Cutting [22]annulene into fragments: lower bounds in the extended Hubbard model

The molecule is C₂₂H₂₂, with the SMILES C1=CC=CC=CC=CC=CC=CC=CC=CC=CC=CC=C1. Its 22 carbons, numbered in that order, have one π orbital each, and the 22 bonds are 1–2–…–22 and 1–22. The Hamiltonian is H = −t Σ hᵢⱼ + U Σ nᵢ↑nᵢ↓ + V Σ (nᵢ − 1)(nⱼ − 1), where hᵢⱼ = Σσ (c†ᵢσ cⱼσ + h.c.) hops along a bond. Here t = 1, U = 8 and V = 1.5 on the bonds, so energies are in units of t.

We bound E₀, the lowest energy of this finite lattice model with 22 π electrons, using interacting pieces of at most four atoms.

Bounds are rounded outwards (lower ones down, upper ones up). Gaps and percentages come from the printed numbers.

From above, the best determinant found, which breaks spin symmetry with |n↑ − n↓| up to 0.91, gives −6.576 and a matrix-product state of bond dimension 300 gives E₀ ≤ −8.573, with a hopping energy of −15.8. For a lower bound, put xᵢ = nᵢ − 1 and qᵢ = xᵢ²/2. Since Σxᵢ = 0, the on-site terms equal 8Σqᵢ. If H is cut into pieces, E₀ is at least the sum of their lowest eigenvalues, each taken over all electron numbers N and spins S (Anderson's bound).

Start with the bonds. Each term is shared equally among those of the 22 pieces that contain it. Like pieces share a row.

piece | how many | N, S | energy ≥
−h₁₂ + 4(q₁ + q₂) + (3/2)x₁x₂ | 22 | 2, 0 | −1.1085

So E₀ ≥ −22×1.1085 = −24.3870.

The next table tunes the shares, then adds a free-electron piece that spans the whole graph (its minimum is −Σ|one-electron levels|), and then lets overlapping pieces trade terms Sᵢ·Sⱼ, xᵢxⱼ and longer hops that cancel in the sum.

pieces | how many | atoms in each | equal | tuned | free piece | trades | gap/hopping energy | seconds
bonds | 22 | 2 | −24.39 | −24.39 | −21.77 | −21.77 | 84% | 0.2
stars (an atom and its neighbours) | 22 | 3 | −13.80 | −11.01 | −11.01 | −11.01 | 15% | 0.4
connected sets of four | 22 | 4 | −13.03 | −10.00 | −10.00 | −9.99 | 9.0% | 0.7

For the connected sets of four, the three steps remove 68%, 0% and 0.2% of the equal shares' gap.

Here is a whole certificate on the connected sets of four, with the shares from the column “tuned” rounded. Copies are images under the symmetries of H. A piece's slack is its mean in the symmetry-averaged trial state less its bound.

piece | copies | N, S | energy ≥ | slack
−0.25(h₁₂ + h₃₄) − 0.5h₂₃ + 0.2(q₁ + q₄) + 3.8(q₂ + q₃) + 0.4(x₁x₂ + x₃x₄) + 0.7x₂x₃ | 22 | 4, 0 | −0.455 | 0.065

So E₀ ≥ −22×0.455 = −10.010. The best entry in the table of all the cuts gives −9.99 ≤ E₀ ≤ −8.573.